Hydrogen in a spherical cavity with a harmonic potential and a Neumann wall: local-energy bounds

In atomic units, H = −½∇² − 1/r + 0.03125r² acts in the 3D continuum region r < 3, with ∂ψ/∂r = 0 at r = 3. Bound E, the lowest level with ℓ = 0, from both sides. Levels are counted within that sector.

Bounds are rounded outwards (lower ones down, upper ones up). Gaps come from the printed numbers.

Put r = 3x and write the radial function as f(x). On 0 < x < 1,
  Hf = [−16x f″ − 32f′ − (96 − 81x³)f]/(288x).
The boundary condition is f′(1) = 0. If f > 0 inside, E lies between the extremes of the local energy e = Hf/f (Barta). For e to stay finite, f needs f′(0) = −3f(0) (the cusp).

For f = a₀ + a₁x + a₂x² that means 3a₀ + a₁ = 0 and a₁ + 2a₂ = 0, so f = 2 − 6x + 3x². It has a zero between 0 and 1/2, since f(1/2) = −1/4, and gives no bound.

Degree 4 allows:
  f = 8 − 24x + 33x² − 22x³ + 6x⁴,
  f′ = −24 + 66x − 66x² + 24x³,
  f″ = 66 − 132x + 72x²,
  288x·Hf = −864x + 1056x² + 840x³ − 2520x⁴ + 2673x⁵ − 1782x⁶ + 486x⁷,
  e = (−288 + 352x + 280x² − 840x³ + 891x⁴ − 594x⁵ + 162x⁶)/(768 − 2304x + 3168x² − 2112x³ + 576x⁴).
Expand both polynomials in x^j(1 − x)^(6 − j):
j | numerator | denominator | ratio
0 | −288 | 768 | −0.375
1 | −1376 | 2304 | −0.597
2 | −2280 | 3168 | −0.720
3 | −1960 | 2880 | −0.681
4 | −749 | 1728 | −0.433
5 | −180 | 576 | −0.313
6 | −37 | 96 | −0.385
The denominators are positive, so f has no other zero and e is a weighted mean of the ratios. Rows 2 and 5, rounded outwards, prove −0.720 ≤ E ≤ −0.312. Subdivision sharpens that to −0.601 ≤ E ≤ −0.370, with e least near x = 0.45.

Degree 8 does better:
  f = 79 − 237x + 357x² − 356x³ + 279x⁴ − 179x⁵ + 90x⁶ − 30x⁷ + 5x⁸,
  f′ = −237 + 714x − 1068x² + 1116x³ − 895x⁴ + 540x⁵ − 210x⁶ + 40x⁷,
  f″ = 714 − 2136x + 3348x² − 3580x³ + 2700x⁴ − 1260x⁵ + 280x⁶,
  288x·Hf = −11520x + 34080x² − 48705x³ + 39939x⁴ − 14379x⁵ − 10596x⁶ + 19719x⁷ − 14979x⁸ + 7290x⁹ − 2430x¹⁰ + 405x¹¹,
  e = (−3840 + 11360x − 16235x² + 13313x³ − 4793x⁴ − 3532x⁵ + 6573x⁶ − 4993x⁷ + 2430x⁸ − 810x⁹ + 135x¹⁰)/(7584 − 22752x + 34272x² − 34176x³ + 26784x⁴ − 17184x⁵ + 8640x⁶ − 2880x⁷ + 480x⁸).
Expand both polynomials in x^j(1 − x)^(10 − j):
j | numerator | denominator | ratio
0 | −3840 | 7584 | −0.50633
1 | −27040 | 53088 | −0.50934
2 | −86795 | 170784 | −0.50822
3 | −168407 | 331008 | −0.50877
4 | −218342 | 428640 | −0.50938
5 | −198197 | 389472 | −0.50889
6 | −128517 | 253248 | −0.50747
7 | −59646 | 117504 | −0.50761
8 | −19173 | 37728 | −0.50819
9 | −3904 | 7680 | −0.50833
10 | −392 | 768 | −0.51042
Rows 10 and 0, rounded outwards, prove −0.51042 ≤ E ≤ −0.50632.

The next level in the sector is Δ ≈ 0.739 higher. Polynomials fitted to flatten e about a numerical solution's energy, checked exactly, give:
degree | lower | upper | gap/Δ | seconds
4 | −0.57 | −0.39 | 0.24 | 0.007
6 | −0.5118 | −0.5051 | 0.0091 | 0.009
8 | −0.50863 | −0.50848 | 2.0e-4 | 0.01
10 | −0.5085524 | −0.5085502 | 3.0e-6 | 0.02
13 | −0.5085513259 | −0.5085513212 | 6.4e-9 | 0.03

At E ≈ −0.5086 the eigenfunction's series begins 1 − 3x + 4.53x² − 4.55x³ + 3.69x⁴ − 2.63x⁵, and f/79 begins 1 − 3x + 4.52x² − 4.51x³ + 3.53x⁴ − 2.27x⁵. The printed f of degree 8 has ⟨r⟩ ≈ 1.542, against 1.542 for the eigenfunction (both uncertified). Its bounds are 0.0055 Δ apart, while its mean energy is only 8.3e-8 Δ above E (from unrounded values).

The sector's lowest level of H + g/r is concave in g, with slope ⟨1/r⟩. Local-energy bounds put it above −0.4188 at g = 0.1, above −0.6073 at g = −0.1 and below −0.5085 at g = 0. The two chords give 0.897 ≤ ⟨1/r⟩ ≤ 0.988.